Extending a lower bound as orbitals are added: 3 electrons in 4 orbitals of Al₄⁺ as a straight chain with spacing 3.45 Å

Al₄⁺, as a straight chain with spacing 3.45 Å. We keep 3 electrons in 4 localized ROHF/6-31G* orbitals of the doublet, and freeze the other 48. Filled in the mean field: 1 = σ(Al2–Al3). Half filled: 2 = π(Al2–Al3). Empty: 3 = σ*(Al2–Al3), 4 = π*(Al2–Al3).

Let a_p and b_p remove an up and a down electron from orbital p, and E_pq = a_p†a_q + b_p†b_q. Then H = Σ h_pq E_pq + ½ Σ (pq|rs) (E_pq E_rs − δ_qr E_ps) is defined by these rounded integrals, with h_pq = h_qp and (pq|rs) = (qp|rs) = (rs|pq). Any others are set to zero. That can drop small repulsion integrals, apart from their mean field, which we add to h. With that and the rounding, this H is only a model of the active space. Energies are in millihartree.
h11 = −729, h22 = −635, h33 = −572, h44 = −604
(11|11) = 217, (11|22) = 187, (11|33) = 237, (11|44) = 198, (22|22) = 193, (22|33) = 210, (22|44) = 208, (33|33) = 281, (33|44) = 231, (44|44) = 232
(12|12) = 11, (13|13) = 58, (14|14) = 6, (23|23) = 9, (24|24) = 70, (34|34) = 13
(12|34) = 11, (13|24) = 51, (14|23) = 7

We have numbered the empty orbitals roughly in order of falling occupation, from a preliminary diagonalization of the whole active space. We begin with orbitals 1 to 3, dropping every term of H that has another, and then bring back orbital 4. H, E₀, the operators and the sums over orbitals always refer to the orbitals kept so far.

E₀ is the lowest energy of this finite-basis H for 3 electrons with total spin 1/2. ⟨H⟩ is linear in the moments γ_pq = ⟨E_pq⟩ and Γ(pq|rs) = ⟨E_pq E_rs⟩ − δ_qr γ_ps, the spin-free one- and two-electron reduced density matrices (RDMs). As H is real, we can take the state to be real, with γ_pq = γ_qp and Γ(pq|rs) = Γ(rs|pq) = Γ(qp|sr). Minimizing ⟨H⟩ over all values of the moments that meet a chosen set of necessary conditions is a semidefinite program, and gives a lower bound (the variational 2-RDM method, or bootstrap).

Our operators are the excitations E_pq, the triplet excitations M_pq = √6 b_p†a_q, the singlet pairs S_pq = b_q a_p + b_p a_q, the triplet pairs T_pq = √6 a_q a_p, the hole pairs S† and T†, and c_p = √2 a_p and c†. The square roots only clear fractions. Averaging a state over all directions of its spin leaves γ and Γ unchanged, so we always do so, for trial states too. Then γ and Γ determine the averages of our operators' products. Normal ordering gives
⟨E_pq†E_rs⟩ = δ_pr γ_qs + Γ(qp|rs)
⟨M_pq†M_rs⟩ = 3δ_pr γ_qs − Γ(qp|rs) − 2Γ(qs|rp)
⟨S_pq†S_rs⟩ = Γ(pr|qs) + Γ(ps|qr)
⟨T_pq†T_rs⟩ = Γ(pr|qs) − Γ(ps|qr)
For holes, add 2δ_pq w_rs + 2δ_rs w_pq − δ_ps w_rq − δ_rq w_ps to each Γ(pq|rs), where w = δ − γ.

The N-representability conditions that we impose are:
- Sum rules, two for the number of electrons and one for the total spin: Σ γ_pp = 3, Σ_r Γ(pq|rr) = 2γ_pq and Σ Γ(pq|qp) = 0.
- Box bounds: 0 ≤ γ_pp ≤ 2, 0 ≤ Γ(pp|qq) ≤ 4, and any other γ is within ±1 and Γ within ±2.
- ⟨A†A⟩ ≥ 0 for each single operator A above.
- The square O†O has ⟨O†O⟩ ≥ 0 for every real combination O of the operators in a chosen basis, so that their moment matrix ⟨A†B⟩ is positive semidefinite. It has a block for each type of operator, and the constant 1 counts as type E. Complete blocks give the P (S, T), Q (S†, T†) and G (E, M) conditions.

This H is small enough to diagonalize, so we do that first. To make a trial state, we take the main kets of the exact lowest state, and optimize and round their amplitudes. This trial state, which we don't normalize, gives an upper bound. In its kets, pq creates the singlet pair a_p†b_q† + a_q†b_p†, pp creates a_p†b_p†, and a lone p creates a_p†.
ψ = 100|11 2⟩ − 13|33 2⟩
Its energy is U ≈ −1520.750, and its correlation energy, counted from its first ket, is 7.7. The orbitals hold 1.97, 1.00 and 0.03 electrons. By the gap we mean U minus the lower bound, and by a gain or loss a rise or fall of the lower bound. We also solve with complete blocks beforehand, and use that bound and E₀ to judge our progress and decide when to stop.

We start with an empty basis. The bound is then −1669.1.

At each step we look for single operators or small groups that would rule out the current minimizer, and shortlist them, mainly by cheap estimates that use ψ. We try each candidate by solving again, and keep the one that raises the bound most per operator. Those that we show or work through are picked afterwards: the winner, and a sample that favours large gains and violations. Choices are made before rounding, and ties or very near ties are broken arbitrarily. Gains, losses and computed bounds follow from the rounded gaps, so a very small gain or loss shows as zero. Moments, matrix entries, weights and other diagnostics are each rounded from unrounded values, so they can disagree in the last digits, or show as zero when small. Numbers are computed in floating point unless they are called proved. Proved bounds are rounded outwards, and the windows between them come from the printed numbers, as do percentages. By the minimizer we mean the optimal moments, taken near their analytic centre if they aren't unique.

The dual solution is a certificate: it writes ⟨H⟩ as the bound plus nonnegative terms, such as weighted squares. A term's slack is its value in ψ, so the slacks add up to the gap and show where the bound, or ψ, falls short. In a tight certificate, an operator's square can therefore have a large weight only if the operator nearly annihilates ψ. A certificate's split into squares isn't unique, so squares that we quote in different places can come from different splits.

Step 1. The gap is 148.3. We try 14 candidates, and show 8.
Terms with most slack, taking at most one from each block: 58(2 + Γ(13|13)) has 101; 11(2 + Γ(12|12)) has 22.
(a) The minimizer has Γ(12|12) = −2 (0.00 in ψ; coefficient 11 in ⟨H⟩, counting every term with this moment), γ11 = 2, γ22 = 1, Γ(11|22) = 2 and Γ(12|21) = −1. For O = M12 − 0.8 M21,
⟨O†O⟩ = [3γ22 − 2Γ(11|22) − Γ(12|21)] + 0.64[3γ11 − 2Γ(11|22) − Γ(12|21)] + 4.8Γ(12|12) = 0.00 + 1.92 − 9.60 = −7.68, against 1.9 in ψ.
Adding M12 and M21 would constrain Γ(12|12), whose box-bound term has slack 22. They gain 21.6.
(b) The minimizer has Γ(13|13) = −2 (−0.26 in ψ; coefficient 58 in ⟨H⟩), γ33 = 0, Γ(11|33) = 0 and Γ(13|31) = 0. For O = M13 − 0.6 M31,
⟨O†O⟩ = [3γ33 − 2Γ(11|33) − Γ(13|31)] + 0.36[3γ11 − 2Γ(11|33) − Γ(13|31)] + 3.6Γ(13|13) = 0.00 + 2.16 − 7.20 = −5.04, against 1.3 in ψ.
Adding M13 and M31 would constrain Γ(13|13), whose box-bound term has slack 101. They gain 108.3.
(c) The minimizer has Γ(23|23) = −2 (0.00 in ψ; coefficient 9 in ⟨H⟩), Γ(11|11) = 2, Γ(22|22) = 0 and Γ(33|33) = 0. For O = S11† + S22† + 0.7 S33†,
⟨O†O⟩ = [4 − 4γ11 + 2Γ(11|11)] + [4 − 4γ22 + 2Γ(22|22)] + 0.49[4 − 4γ33 + 2Γ(33|33)] + 4Γ(12|12) + 2.8Γ(13|13) + 2.8Γ(23|23) = 0.00 + 0.00 + 1.96 − 8.00 − 5.60 − 5.60 = −17.24, against 1.3 in ψ.
Adding S11†, S22† and S33† would constrain Γ(13|13), Γ(12|12) and Γ(23|23), whose box-bound terms have slack 101 + 22 + 18 = 141. They gain 143.4.
Gains from other candidates: E13 and E31 → 103.0; S11 and S33 → 106.3; S11† and S22† → 22.0; S11† and S33† → 104.3; S22† and S33† → 17.4.
We keep M13 and M31. To see why M13 and M31 go together, note that M13|33 2⟩ = −M31|11 2⟩. These kets have amplitudes −13 and 100 in ψ, so they cancel in M13 − 0.13 M31. Its square averages to 0 in ψ, against 0.10 for M13 alone. The new certificate has M31 in the square of M13 − 0.13 M31, with weight 72, and its cross terms with M31 supply all of the coefficient 58 of Γ(13|13) in ⟨H⟩.

Step 2. The gap is 40.0. We try 12 candidates, and show 10.
(a) The minimizer has Γ(12|12) = −2 (0.00 in ψ; coefficient 11 in ⟨H⟩), Γ(23|23) = −2 (0.00 in ψ; coefficient 9 in ⟨H⟩), γ11 = 1.96, γ22 = 1, γ33 = 0.04, Γ(11|11) = 1.96, Γ(13|13) = −0.26, Γ(22|22) = 0 and Γ(33|33) = 0.04. For O = S22† + 0.8 S11† + 0.5 S33†,
⟨O†O⟩ = [4 − 4γ22 + 2Γ(22|22)] + 0.64[4 − 4γ11 + 2Γ(11|11)] + 0.25[4 − 4γ33 + 2Γ(33|33)] + 3.2Γ(12|12) + 2Γ(23|23) + 1.6Γ(13|13) = 0.00 + 0.05 + 0.98 − 6.40 − 4.00 − 0.42 = −9.79, against 0.6 in ψ.
Adding S11†, S22† and S33† would constrain Γ(12|12) and Γ(23|23), whose box-bound terms have slack 22.0 + 18.0 = 40.0. They gain 38.8.
(b) The minimizer has Γ(12|21) = −1. For O = E12 + 0.8 E21,
⟨O†O⟩ = [γ22 + Γ(12|21)] + 0.64[γ11 + Γ(12|21)] + 1.6Γ(12|12) = 0.00 + 0.61 − 3.20 = −2.59, against 0.65 in ψ.
Adding E12 and E21 would constrain Γ(12|12), whose box-bound term has slack 22.0. They gain 19.2.
(c) The minimizer has Γ(22|33) = 0.04 and Γ(23|32) = 0. For O = M23 − 0.8 M32,
⟨O†O⟩ = [3γ33 − 2Γ(22|33) − Γ(23|32)] + 0.64[3γ22 − 2Γ(22|33) − Γ(23|32)] + 4.8Γ(23|23) = 0.04 + 1.87 − 9.60 = −7.69, against 1.9 in ψ.
Adding M23 and M32 would constrain Γ(23|23), whose box-bound term has slack 18.0. They gain 16.6, though neither helps alone.
Gains from other candidates: E23 and E32 → 15.6; M12 and M21 → 20.1; S11 and S22 → 19.8; S11, S22 and S33 → 38.2; S22 and S33 → 17.9; S11† and S22† → 21.9; S22† and S33† → 16.4.
We keep S11†, S22† and S33†.

If a square averages to −v at the minimizer, forcing it up to zero should raise the bound by about kv²/2, where k is its stiffness. A new operator often gains more than that, since it allows other squares too. One extra solve gives the stiffness of every square: 1/k = gᵀ(∇²Φ)⁻¹g, where g is the gradient of that average with respect to the independent moments, and Φ = −μ Σ log det is the interior-point solver's barrier, summed over the blocks and scalar inequalities, at the central path's point with μ = gap/200. These estimates can be a poor guide, so we leave them out at steps where box bounds account for much of the gap, and out of a step's table, or its set of worked examples, if that has an estimate far above the gap.

Step 3. The gap is 1.157. We try 6 candidates, and show 5.
Terms with most slack: the square of S22† + 0.21 S11† + 0.17 S33† with weight 13 has 1.07.
(a) The minimizer has Γ(23|23) = −0.28 (0.00 in ψ; coefficient 9 in ⟨H⟩), γ22 = 1, γ33 = 0.040 and Γ(23|32) = −0.020. For O = E23 + 0.3 E32,
⟨O†O⟩ = [γ33 + Γ(23|32)] + 0.09[γ22 + Γ(23|32)] + 0.6Γ(23|23) = 0.020 + 0.088 − 0.168 = −0.060, against 0.11 in ψ.
Adding E23 and E32 would give the enlarged matrix the lowest eigenvalue −0.056, whose eigenvector's square has stiffness 240, which suggests a gain of 0.38. They gain 0.192.
(b) The minimizer has Γ(22|22) = 0.04 and Γ(33|33) = 0.04. For O = S22 + S33,
⟨O†O⟩ = 2Γ(22|22) + 2Γ(33|33) + 4Γ(23|23) = 0.08 + 0.08 − 1.12 = −0.96, against 0.07 in ψ.
Adding S22 and S33 would give eigenvalue −0.48 and stiffness 23, so we expect 2.6, except that a gain can't exceed the gap. They gain 1.091.
(c) The minimizer has Γ(22|33) = 0.020. For O = M23 − 0.3 M32,
⟨O†O⟩ = [3γ33 − 2Γ(22|33) − Γ(23|32)] + 0.09[3γ22 − 2Γ(22|33) − Γ(23|32)] + 1.8Γ(23|23) = 0.100 + 0.268 − 0.504 = −0.136, against 0.32 in ψ.
Adding M23 and M32 would give eigenvalue −0.13 and stiffness 48, so we expect 0.41. They gain 0.267, though neither helps alone.
Gains from other candidates: E13 and E31 → 0.510; M11 and M33 → 0.199.
We keep S22 and S33. Since S33 takes an electron from the nearly empty σ*(Al2–Al3), it nearly annihilates ψ, and its square averages to only 0.066 there. The new certificate has S33 in the square of S22 + 0.18 S33, with weight 10, and its cross terms with S33 supply 7.5 of the coefficient 9 of Γ(23|23) in ⟨H⟩.

With 7 operators added, the gap is 0.066. We stop here, and accept this gap against the 0.014 that complete blocks would leave. We try removing each operator in turn, but drop none.

The sum-of-squares certificate for the conditions that we chose, rounded to rational numbers and verified in exact arithmetic, proves E₀ ≥ −1520.816.

With the trial state, we have proved −1520.816 ≤ E₀ ≤ −1520.749, a window of 0.067, or 0.87% of ψ's correlation energy. Our earlier diagonalization gave E₀ ≈ −1520.756, so the lower bound is off by 0.060 and the upper by 0.007.

Now bring back orbital 4, π*(Al2–Al3). That can lower E₀, so the last lower bound need not hold.

As before, we first diagonalize H, solve with complete blocks, and make a trial state:
ψ = 100|11 2⟩ − 11|13 4⟩ − 11|33 2⟩ + 3|34 1⟩
Its energy is U ≈ −1531.312, and its correlation energy, counted from its first ket, is 18.3. The orbitals hold 1.95, 0.97, 0.05 and 0.03 electrons.

With the basis that we have, the bound is −2251.

No operator in the basis acts on the new orbital yet. So for as long as box bounds account for over 30% of the gap, we try whole classes of operators that do, and keep the class that gains most per operator if it closes at least a fifth of the gap. The gap is 720.
The off-diagonal moments that lower the minimizer's energy most, relative to ψ, are Γ(13|42) = −2 (0.03 in ψ; coefficient 102 in ⟨H⟩), Γ(13|24) = −2 (−0.24 in ψ; coefficient 102 in ⟨H⟩) and Γ(24|24) = −2 (0.00 in ψ; coefficient 70 in ⟨H⟩).
add | gain
E14, E24, E34 | 0
E14, E24, E34, E41, E42, E43, E44 | 158
E41, E42, E43 | 0
M14, M24, M34 | 103
M14, M24, M34, M41, M42, M43, M44 | 265
M41, M42, M43 | 58
S14, S24, S34, S44 | 166
S14†, S24†, S34†, S44† | 124
T14, T24, T34 | 0
T14†, T24†, T34† | 0
We keep S14, S24, S34 and S44.

We try the classes once more, but the one that gains most per operator would close less than a fifth of the gap, so we leave it out.

Step 1. The gap is 554. We try 22 candidates, and show 11.
Terms with most slack: 102(2 + Γ(13|42)) has 207; 102(2 + Γ(13|24)) has 180; 22(2 + Γ(12|34)) has 44.
(a) The minimizer has Γ(14|23) = −2 (0.08 in ψ; coefficient 14 in ⟨H⟩), Γ(13|24) = −2 (−0.24 in ψ; coefficient 102 in ⟨H⟩), γ22 = 1, γ33 = 0.04, Γ(11|33) = 0.00, Γ(13|31) = 0.00, Γ(22|44) = 0 and Γ(24|42) = 0. For O = M13 − 0.8 M42,
⟨O†O⟩ = [3γ33 − 2Γ(11|33) − Γ(13|31)] + 0.64[3γ22 − 2Γ(22|44) − Γ(24|42)] + 1.6[Γ(13|24) + 2Γ(14|23)] = 0.12 + 1.92 − 9.60 = −7.56, against 1.8 in ψ.
Adding M42 would constrain Γ(13|42), Γ(13|24), Γ(12|43) and Γ(14|23), whose box-bound terms have slack 207 + 180 + 44 + 29 = 460. It gains 58.
(b) The minimizer has Γ(13|42) = −2 (0.03 in ψ; coefficient 102 in ⟨H⟩) and γ44 = 0. For O = E13 + E24,
⟨O†O⟩ = [γ33 + Γ(13|31)] + [γ44 + Γ(24|42)] + 2Γ(13|42) = 0.04 + 0.00 − 4.00 = −3.96, against 0.17 in ψ.
Adding E13 and E24 would constrain Γ(13|42), whose box-bound term has slack 207. They gain 201.
Gains from other candidates: E13 and E42 → 174; E21 and E34 → 40; M12, M21 and M34 → 135; M12 and M34 → 108; M24 → 100; S12 → 55; S13 → 56; S23 → 88; S14† and S23† → 82.
We keep E13 and E24. The new certificate has E13 in the square of E13 + 0.76 E24, with weight 67, and its cross terms with E13 supply all of the coefficient 102 of Γ(13|42) in ⟨H⟩.

Step 2. The gap is 353. We try 22 candidates.
Terms with most slack: 102(2 + Γ(13|24)) has 180; 22(2 + Γ(12|34)) has 44.
Off the diagonal, the energy is lowered most by Γ(13|24) = −2 (−0.24 in ψ; coefficient 102 in ⟨H⟩), Γ(12|34) = −2 (0.00 in ψ; coefficient 22 in ⟨H⟩), Γ(12|43) = −2 (−0.02 in ψ; coefficient 22 in ⟨H⟩) and Γ(14|23) = −2 (0.08 in ψ; coefficient 14 in ⟨H⟩).
As a check, we then solve for each operator not yet in block E, with these gains: the constant → 0; E11 → 0; E12 → 0; E14 → 0; E21 → 0; E22 → 0; E23 → 0; E31 → 127; E32 → 0; E33 → 0; E34 → 0; E41 → 0; E42 → 177; E43 → 0; E44 → 0.
And for each not yet in block M: M11 → 0; M12 → 0; M14 → 0; M21 → 0; M22 → 0; M23 → 0; M24 → 66; M32 → 0; M33 → 0; M34 → 0; M41 → 0; M42 → 36; M43 → 0; M44 → 0.
And for each not yet in block S: S11 → 12; S12 → 53; S13 → 56; S23 → 45.
And for each not yet in block S†: S12† → 0; S13† → 0; S14† → 0; S23† → 0; S24† → 0; S34† → 0; S44† → 11.
The best of these is also the best of our candidates. We keep E42, which moves an electron from π(Al2–Al3) to π*(Al2–Al3). Note that E13|13 4⟩ = 2 E42|11 2⟩ and E13|34 1⟩ = −E42|11 2⟩. In ψ, |13 4⟩, |34 1⟩ and |11 2⟩ have amplitudes −11, 3 and 100, so they cancel in E13 + 0.25 E42. Its square averages to 0.024 in ψ, against 0.083 for E13 alone. The new certificate has E42 in the square of E13 + 0.41 E24 + 0.41 E42, with weight 125, and its cross terms with E42 supply all of the coefficient 102 of Γ(13|24) in ⟨H⟩.

Step 3. The gap is 176.2. We try 22 candidates, and show 11.
Terms with most slack: 22(2 + Γ(12|34)) has 44; 22(2 + Γ(12|43)) has 44.
(a) The minimizer has Γ(12|34) = −2 (0.00 in ψ; coefficient 22 in ⟨H⟩), Γ(14|32) = −2 (0.00 in ψ; coefficient 14 in ⟨H⟩), Γ(11|33) = 0, Γ(13|31) = 0, Γ(22|44) = 0 and Γ(24|42) = 0. For O = S13 + S24,
⟨O†O⟩ = [Γ(11|33) + Γ(13|31)] + [Γ(22|44) + Γ(24|42)] + 2[Γ(12|34) + Γ(14|32)] = 0.00 + 0.00 − 8.00 = −8.00, against 0.06 in ψ.
Adding S13 would constrain Γ(12|34) and Γ(14|32), whose box-bound terms have slack 44 + 28 = 72. It gains 56.0.
(b) The minimizer has Γ(12|43) = −2 (−0.02 in ψ; coefficient 22 in ⟨H⟩), Γ(11|44) = 0.00, Γ(13|42) = 0.00, Γ(14|41) = 0.00, Γ(22|33) = 0.17 and Γ(23|32) = 0.00. For O = T14 + T23,
⟨O†O⟩ = [Γ(11|44) − Γ(14|41)] + [Γ(22|33) − Γ(23|32)] + 2[Γ(12|43) − Γ(13|42)] = 0.00 + 0.17 − 4.00 = −3.83, against less than 0.01 in ψ.
Adding T14 and T23 would constrain Γ(12|43), whose box-bound term has slack 44. They gain 40.6.
(c) The minimizer has Γ(12|34) = −2 (0.00 in ψ; coefficient 22 in ⟨H⟩) and Γ(14|32) = −2 (0.00 in ψ; coefficient 14 in ⟨H⟩). For A = S13† and B = S24†,
⟨A†A⟩ = 2 − γ11 − γ33 + Γ(11|33) + Γ(13|31) = 0.00
⟨A†B⟩ = Γ(12|34) + Γ(14|32) = −4, ⟨B†B⟩ = 2 − γ22 − γ44 + Γ(22|44) + Γ(24|42) = 1.00
So O = A + 0.9B has ⟨O†O⟩ = −6.4, against 0.87 in ψ.
Adding S13† and S24† would constrain Γ(12|34) and Γ(14|32), whose box-bound terms have slack 44 + 28 = 72. They gain 53.2, though neither helps alone.
Gains from other candidates: E14, E32 and E41 → 48.7; M24 → 66.6; M42 → 22.1; S23 → 43.2; S12† and S34† → 26.3; S14† and S23† → 34.5; S44† → 11.4; T12 and T34 → 16.4.
We keep M24, which moves an electron from π*(Al2–Al3) to π(Al2–Al3) and flips its spin. Since M24 takes an electron from the nearly empty π*(Al2–Al3), it nearly annihilates ψ, and its square averages to only 0.094 there. The new certificate has M24 in the square of M24 − 0.3 M13 − 0.19 M31, with weight 19, and its cross terms with M24 supply all of the coefficient 22 of Γ(12|43) in ⟨H⟩.

Step 4. The gap is 109.6. We try 19 candidates, and show 8.
Slack in each block or other part of the certificate, leaving out any that rounds to zero: box bounds 85, single operators 2, E 9, M 13, S† 1.
Terms with most slack: 22(2 + Γ(12|34)) has 44; 14(2 + Γ(14|32)) has 28; the square of M13 + 0.96 M24 − 0.58 M31 with weight 10 has 12.
(a) The minimizer has Γ(12|34) = −2 (0.00 in ψ; coefficient 22 in ⟨H⟩), Γ(14|32) = −2 (0.00 in ψ; coefficient 14 in ⟨H⟩), Γ(11|33) = 0, Γ(13|31) = 0, Γ(22|44) = 0 and Γ(24|42) = 0. For O = S13 + S24,
⟨O†O⟩ = [Γ(11|33) + Γ(13|31)] + [Γ(22|44) + Γ(24|42)] + 2[Γ(12|34) + Γ(14|32)] = 0.00 + 0.00 − 8.00 = −8.00, against 0.06 in ψ.
Adding S13 would constrain Γ(12|34) and Γ(14|32), whose box-bound terms have slack 44 + 28 = 72. It gains 56.0.
(b) The minimizer has γ11 = 1.80, γ22 = 0.89, Γ(11|44) = 0.20, Γ(14|41) = 0.01, Γ(22|33) = 0.15 and Γ(23|32) = −0.14. For O = M32 − 0.8 M41,
⟨O†O⟩ = [3γ22 − 2Γ(22|33) − Γ(23|32)] + 0.64[3γ11 − 2Γ(11|44) − Γ(14|41)] + 1.6[2Γ(12|34) + Γ(14|32)] = 2.51 + 3.19 − 9.60 = −3.90, against 6.6 in ψ.
Adding M32 and M41 would constrain Γ(12|34) and Γ(14|32), whose box-bound terms have slack 44 + 28 = 72. They gain 24.5, though neither helps alone.
(c) The minimizer has Γ(12|34) = −2 (0.00 in ψ; coefficient 22 in ⟨H⟩) and Γ(14|32) = −2 (0.00 in ψ; coefficient 14 in ⟨H⟩). For A = S13† and B = S24†,
⟨A†A⟩ = 2 − γ11 − γ33 + Γ(11|33) + Γ(13|31) = 0.03
⟨A†B⟩ = Γ(12|34) + Γ(14|32) = −4, ⟨B†B⟩ = 2 − γ22 − γ44 + Γ(22|44) + Γ(24|42) = 0.97
So O = A + 0.9B has ⟨O†O⟩ = −6.4, against 0.87 in ψ.
Adding S13† and S24† would constrain Γ(12|34) and Γ(14|32), whose box-bound terms have slack 44 + 28 = 72. They gain 52.9, though neither helps alone.
Gains from other candidates: E14 and E23 → 25.4; E14, E32 and E41 → 24.7; E14 and E41 → 7.5; M14 and M23 → 62.2; S12† and S34† → 2.0.
We keep S13, which takes a singlet pair from σ(Al2–Al3) and σ*(Al2–Al3). The new certificate has S13 in the square of S24 + 0.75 S13, with weight 12, and its cross terms with S13 supply 17 of the coefficient 22 of Γ(12|34) in ⟨H⟩.

In tables, O combines the new operators, and perhaps some already in the basis, so that its square has a negative average at the minimizer.

Step 5. The gap is 53.6. We try 15 candidates, and show 7.
Off the diagonal, the energy is lowered most by Γ(12|34) = −2 (0.00 in ψ; coefficient 22 in ⟨H⟩), Γ(13|13) = −0.56 (−0.21 in ψ; coefficient 58 in ⟨H⟩), Γ(13|24) = −0.36 (−0.24 in ψ; coefficient 102 in ⟨H⟩) and Γ(14|14) = −2 (0.00 in ψ; coefficient 6 in ⟨H⟩).
add | O | ⟨O†O⟩ | in ψ | gain
E21, E34 | E34 + 0.8 E21 | −2.5 | 0.66 | 12.8
E31 | E13 + 0.4 E42 + 0.3 E31 | −0.16 | 0.10 | 16.0
M14, M41 | M14 − 0.7 M41 | −6.0 | 2.9 | 10.4
S11 | S44 + 0.7 S11 | −3.7 | 1.9 | 12.8
S23 | S23 + 0.7 S14 | −0.23 | 0.026 | 0.9
S44† | S11† + 0.7 S44† | −3.5 | 1.9 | 11.4
T13, T24 | T13 + T24 | −8.0 | <0.01 | 16.0
We keep E31, which moves an electron from σ(Al2–Al3) to σ*(Al2–Al3).

Step 6. The gap is 37.6. We try 14 candidates.
Slack by part: box bounds 28.0, single operators 1.0, E 1.7, M 6.5, S 0.2, S† 0.2.
Terms with most slack: 8.0(2 + Γ(12|34)) has 16; 6.0(2 + Γ(14|14)) has 12; the square of M24 − 0.21 M31 − 0.19 M13 with weight 18 has 6.
As a check, we then solve for each operator not yet in block M, with these gains: M11 → 0.0; M12 → 0.0; M14 → 0.0; M21 → 0.0; M22 → 0.0; M23 → 0.0; M32 → 0.0; M33 → 0.0; M34 → 0.0; M41 → 0.0; M42 → 5.7; M43 → 0.0; M44 → 0.0.
And for each not yet in block S: S11 → 12.2; S12 → 6.4; S23 → 0.3.
And for each not yet in block S†: S12† → 0.0; S13† → 0.0; S14† → 0.0; S23† → 0.0; S24† → 0.0; S34† → 0.0; S44† → 11.0.
The best of these is also the best of our candidates. We keep S11, which takes a singlet pair from σ(Al2–Al3).

Step 7. The gap is 25.36. We try 14 candidates, and show 6.
Terms with most slack: 8.0(2 + Γ(12|34)) has 16; the square of M24 − 0.2 M13 − 0.2 M31 with weight 19 has 6.
add | O | ⟨O†O⟩ | in ψ | gain
E14, E32 | E14 + 0.4 E32 | −0.24 | 0.22 | 1.55
E21, E34 | E34 + 0.8 E21 | −2.5 | 0.66 | 13.16
E32, E41 | E32 − 0.8 E41 | −1.2 | 2.2 | 5.76
M14, M23 | M14 − M23 | −3.7 | 0.18 | 14.64
T13, T24 | T13 + T24 | −8.0 | <0.01 | 15.96
T13†, T24† | T13† + 0.7 T24† | −4.1 | 1.5 | 14.11
We keep T13 and T24.

Step 8. The gap is 9.40. We try 8 candidates, and show 7.
Slack by part: single operators 0.8, E 1.6, M 6.3, S 0.6, S† 0.1.
Terms with most slack: the square of M24 − 0.2 M13 − 0.2 M31 with weight 19 has 6.2; the square of E13 + 0.33 E42 + 0.31 E24 + 0.17 E31 with weight 125 has 1.6.
Off the diagonal, the energy is lowered most by Γ(14|23) = −0.48 (0.08 in ψ; coefficient 14 in ⟨H⟩), Γ(13|24) = −0.30 (−0.24 in ψ; coefficient 102 in ⟨H⟩) and Γ(13|13) = −0.242 (−0.211 in ψ; coefficient 58 in ⟨H⟩).
add | lowest eigenvector of the enlarged matrix | eigenvalue −v | eigenvector's square in ψ | k | kv²/2 | gain
E12, E34 | 0.8 E12 + 0.6 E34 | −0.063 | <0.0001 | 420 | 0.83 | 0.79
E14, E32 | 0.9 E14 + 0.4 E32 | −0.21 | 0.22 | 41 | 0.90 | 1.50
E23, E41 | E23 + 0.2 E41 | −0.087 | 0.19 | 94 | 0.36 | 0.36
M42 | 0.9 M13 − 0.4 M42 − 0.1 M31 + … | −0.47 | 0.32 | 16 | 1.8 | 5.56
S12 | 0.9 S34 + 0.5 S12 | −0.46 | 0.13 | 39 | 4.1 | 6.74
S23 | 0.8 S23 + 0.6 S14 | −0.049 | 0.018 | 690 | 0.83 | 0.56
S12†, S34† | 0.9 S12† + 0.3 S34† | −0.28 | 0.16 | 75 | 2.9 | 3.39
We keep S12, which takes a singlet pair from σ(Al2–Al3) and π(Al2–Al3). Note that S34|13 4⟩ = S12|11 2⟩ and S34|34 1⟩ = −2 S12|11 2⟩. In ψ, |13 4⟩, |34 1⟩ and |11 2⟩ have amplitudes −11, 3 and 100, so they cancel in S34 + 0.17 S12. Its square averages to 0 in ψ, against 0.028 for S34 alone. The new certificate has S12 in the square of S34 + 0.26 S12, with weight 31, and its cross terms with S12 supply 16 of the coefficient 102 of Γ(13|24) in ⟨H⟩.

With 14 operators added, the gap is 2.664. We stop here, and accept this gap against the 1.485 that complete blocks would leave. We try removing each operator in turn, and drop S14, which adds little. The gap is then 2.664.

The sum-of-squares certificate for the conditions that we chose, rounded to rational numbers and verified in exact arithmetic, proves E₀ ≥ −1533.977. These are some of its main squares:
weight | operator | slack
120 | E13 + 0.33 E24 + 0.27 E42 + 0.16 E31 | 0.66
31 | S34 + 0.26 S12 | 0.26
31 | E24 + 0.14 E31 + … | 0.08
16 | S33 + 0.12 S11 + … | 0.01
14 | M13 − 0.4 M24 − 0.11 M31 | 0.24
Note that E24|13 4⟩ = E31|11 2⟩. These kets have amplitudes −11 and 100 in ψ, so they cancel in E24 + 0.11 E31. Its square averages to 0.0024 in ψ, against 0.031 for E24 alone.

With the trial state, we have proved −1533.977 ≤ E₀ ≤ −1531.311, a window of 2.666, or 15% of ψ's correlation energy. Our earlier diagonalization gave E₀ ≈ −1531.498, so the lower bound is off by 2.479 and the upper by 0.187.

Here is a summary, with the gaps that complete blocks would leave, alone and with the T1 and T2 conditions (⟨O†O + OO†⟩ ≥ 0 for every cubic O):
orbitals | operators kept | gap | with P, Q and G | with T1 and T2 too
3 | 7 | 0.066 | 0.014 | 0.006
4 | 20 | 2.664 | 1.485 | 0.434